A quantum dot of 24 unit cubes in two layers

Layer 1:
· A B C D E F · ·
G H I J K L M N O
P Q R S T · · · ·

Layer 2:
· U V · · · · · ·
· · · · · · · W X
· · · · · · · · ·

Layers are stacked along z, with x to the right and y up the page. Bound the lowest eigenvalue λ of the continuum −∇² in the union of A to X, with ψ = 0 on its surface. How is the kinetic energy shared between the directions?

Bounds, including the ranges in percent, are rounded outwards (lower ones down, upper ones up). Gaps and those ranges come from the printed bounds.

Enlarging the dot lowers λ, so the enclosing 9×3×2 box gives λ ≥ π²(1/81 + 1/9 + 1/4) ≥ 3.685. The ball of the same volume 24, with a radius just under 1.7895, lies lower too (Faber–Krahn), so λ ≥ π²/1.7895² ≥ 3.082. Along a wall-to-wall chord of length ℓ, the kinetic energy is at least π²/ℓ² per unit probability. Summed over the axis-parallel chords through a point, 1/ℓ² is 1/36 + 1/9 + 1/4 = 7/18 in A and B; 1/81 + 1/9 + 1 = 91/81 in H, I, J and K; 1/36 + 1/9 + 1 = 41/36 in C and D; 1/25 + 1/9 + 1 = 259/225 in Q, R, S and T; 1/81 + 1/4 + 1 = 409/324 in G, L, M, N and O; 1/36 + 1/4 + 1 = 23/18 in E and F; and no less in P, U, V, W and X. So λ ≥ 7π²/18 ≥ 3.838.

A plane section, which costs at least its own lowest level (certified separately), can replace two of the chords. Each cube then pays for its section and for the chord normal to it.

normal | sections and their lower bounds | a cheapest cube | λ ≥
x | AHQU, BIRV 9.35; CJS, DKT 10.96; EL, FM, GP, NW, OX 12.33 | H: 9.35 + π²/81 | 9.47
y | GHIJKLMNOWX, ABCDEFUV 4.69; PQRST 10.26 | A: 4.69 + π²/9 | 5.78
z | ABCDEFGHIJKLMNOPQRST 1.51; UV, WX 12.33 | A: 1.51 + π²/4 | 3.97

The inscribed 4×3×1 box ABCDHIJKQRST gives λ ≤ 169π²/144 ≤ 11.59. A better trial state mixes the normalized ground states of four boxes, each extended by zero: u₁ on ABCDHIJKQRST (4×3×1, level 11.59), u₂ on ABCDEFHIJKLM (6×2×1, level 12.62), u₃ on GHIJKPQRST (5×2×1, level 12.74) and u₄ on ABUV (2×1×2, level 14.81). Where they overlap, (∫uᵢuⱼ, ∫∇uᵢ·∇uⱼ) is (0.656, 7.38) for u₁u₂; (0.753, 8.56) for u₁u₃; (0.129, 0.540) for u₁u₄; (0.227, 1.72) for u₂u₃; (0.129, 0.672) for u₂u₄. These are rounded to the safe side, and ψ = 10u₁ + 3u₂ + u₃ + 3u₄ has ∫ψ² ≥ 184.844 and ∫|∇ψ|² ≤ 2087.426, so λ ≤ 11.30.

Hersch's method gives each shared face its own number p, and adds p∫ψ² over that face to the energy on one side and −p∫ψ² on the other, which changes nothing in total. Each cube then separates into intervals with these Robin coefficients at their ends (∞ at walls), and λ is at least the lowest cube's level. The table gives each interval's two coefficients and its ground state, with rounded constants and coordinates measured within the cube, and adds up the exact levels, each rounded down.

cube | x ends: ground state | y | z | level ≥
A | (∞, −0.3): sin(1.35x) | (0.7, ∞): sin(1.92(1−y)) | (∞, 1.4): sin(2.15z) | 1.82 + 3.68 + 4.61 = 10.11
B | (0.3, 1.4): cos(1.14x − 0.26) | (0.8, ∞): sin(1.96(1−y)) | (∞, 1.8): sin(2.25z) | 1.30 + 3.83 + 5.04 = 10.17
C | (−1.4, 1): cosh(1.43(1−x) + 0.87) | (0, ∞): cos(πy/2) | (∞, ∞): sin(πz) | −2.05 + 2.46 + 9.86 = 10.27
D | (−1, 1.1): sinh(0.985(1−x) + 1.4) | (−0.5, ∞): sin(1.17(1−y)) | (∞, ∞): sin(πz) | −0.97 + 1.35 + 9.86 = 10.24
E | (−1.1, 1.6): sinh(1.04(1−x) + 0.78) | (−0.4, ∞): sin(1.26(1−y)) | (∞, ∞): sin(πz) | −1.10 + 1.59 + 9.86 = 10.35
F | (−1.6, ∞): sinh(1.43(1−x)) | (0, ∞): cos(πy/2) | (∞, ∞): sin(πz) | −2.04 + 2.46 + 9.86 = 10.28
G | (∞, −2): sinh(1.92x) | (1.1, ∞): sin(2.06(1−y)) | (∞, ∞): sin(πz) | −3.67 + 4.24 + 9.86 = 10.43
H | (2, −0.3): sin(0.831x + 0.39) | (1, −0.7): sinh(0.604y + 0.70) | (∞, ∞): sin(πz) | 0.68 − 0.37 + 9.86 = 10.17
I | (0.3, 0.7): cos(0.945x − 0.31) | (1, −0.8): sinh(0.751y + 0.97) | (∞, ∞): sin(πz) | 0.89 − 0.57 + 9.86 = 10.18
J | (−0.7, 1): sinh(0.604(1−x) + 0.70) | (1, 0): cos(0.860(1−y)) | (∞, ∞): sin(πz) | −0.37 + 0.74 + 9.86 = 10.23
K | (−1, 1.7): sinh(0.905(1−x) + 0.59) | (1, 0.5): cos(1.14y − 0.72) | (∞, ∞): sin(πz) | −0.82 + 1.29 + 9.86 = 10.33
L | (−1.7, 1.5): cosh(1.71(1−x) + 1.4) | (∞, 0.4): sin(1.79y) | (∞, ∞): sin(πz) | −2.92 + 3.20 + 9.86 = 10.14
M | (−1.5, 2.2): sinh(1.47(1−x) + 0.81) | (∞, 0): sin(πy/2) | (∞, ∞): sin(πz) | −2.16 + 2.46 + 9.86 = 10.16
N | (−2.2, 1.2): cosh(2.22(1−x) + 0.61) | (∞, ∞): sin(πy) | (∞, 2.2): sin(2.33z) | −4.91 + 9.86 + 5.41 = 10.36
O | (−1.2, ∞): sinh(0.790(1−x)) | (∞, ∞): sin(πy) | (∞, −0.6): sin(1.05z) | −0.63 + 9.86 + 1.10 = 10.33
P | (∞, −0.8): sin(0.759x) | (∞, −1.1): sinh(0.553y) | (∞, ∞): sin(πz) | 0.57 − 0.31 + 9.86 = 10.12
Q | (0.8, −0.2): cos(0.604x − 0.92) | (∞, −1): y | (∞, ∞): sin(πz) | 0.36 + 9.86 = 10.22
R | (0.2, 0.3): cos(0.691x − 0.28) | (∞, −1): y | (∞, ∞): sin(πz) | 0.47 + 9.86 = 10.33
S | (−0.3, 0.9): sin(0.524(1−x) + 0.53) | (∞, −1): y | (∞, ∞): sin(πz) | 0.27 + 9.86 = 10.13
T | (−0.9, ∞): sin(0.542(1−x)) | (∞, −1): y | (∞, ∞): sin(πz) | 0.29 + 9.86 = 10.15
U | (∞, −0.4): sin(1.26x) | (∞, ∞): sin(πy) | (−1.4, ∞): sinh(1.14(1−z)) | 1.59 + 9.86 − 1.31 = 10.14
V | (0.4, ∞): sin(1.79(1−x)) | (∞, ∞): sin(πy) | (−1.8, ∞): sinh(1.68(1−z)) | 3.20 + 9.86 − 2.82 = 10.24
W | (∞, 1.9): sin(2.27x) | (∞, ∞): sin(πy) | (−2.2, ∞): sinh(2.14(1−z)) | 5.14 + 9.86 − 4.58 = 10.42
X | (−1.9, ∞): sinh(1.80(1−x)) | (∞, ∞): sin(πy) | (0.6, ∞): sin(1.88(1−z)) | −3.24 + 9.86 + 3.53 = 10.15

Hence λ ≥ 10.11, set by A, which beats the planes' 9.47. Subdividing tightens this. Each row below uses the optimal p on its grid for the lower bound, and Rayleigh–Ritz with piecewise triquadratic functions for the upper one. Graded parts grow as 1:3:5 from both ends.

parts per side | numbers p | functions | lower | upper | gap/upper | time
1 | 34 | 69 | 10.20 | 11.03 | 7.5% | 20 ms
2 equal | 424 | 987 | 10.41 | 10.90 | 4.5% | 90 ms
4 equal | 4000 | 9975 | 10.61 | 10.82 | 1.9% | 1.4 s
4 graded | 4000 | 9975 | 10.66 | 10.81 | 1.4% | 1.3 s
6 graded | 14184 | 36179 | 10.724 | 10.796 | 0.67% | 13 s

Let T be the ground state's kinetic energy along one axis. Multiplying that term by t is the same as dividing lengths along the axis by √t, and the new level is at most 10.796 + (t − 1)T.

axis | t | lower | upper | hence
x | 0.64 | 10.28 | 10.46 | T ≤ 1.44
x | 1.44 | 10.99 | 11.13 | T ≥ 0.440
y | 0.64 | 9.37 | 9.55 | T ≤ 3.97
y | 1.44 | 11.46 | 11.57 | T ≥ 1.50
z | 0.64 | 7.631 | 7.685 | T ≤ 8.80
z | 1.44 | 13.19 | 13.44 | T ≥ 5.44

With 10.724 ≤ λ ≤ 10.796, T is 4% to 14% of λ along x (the best trial state has 7.8%), 13% to 38% of λ along y (the best trial state has 20.9%) and 50% to 83% of λ along z (the best trial state has 71.3%).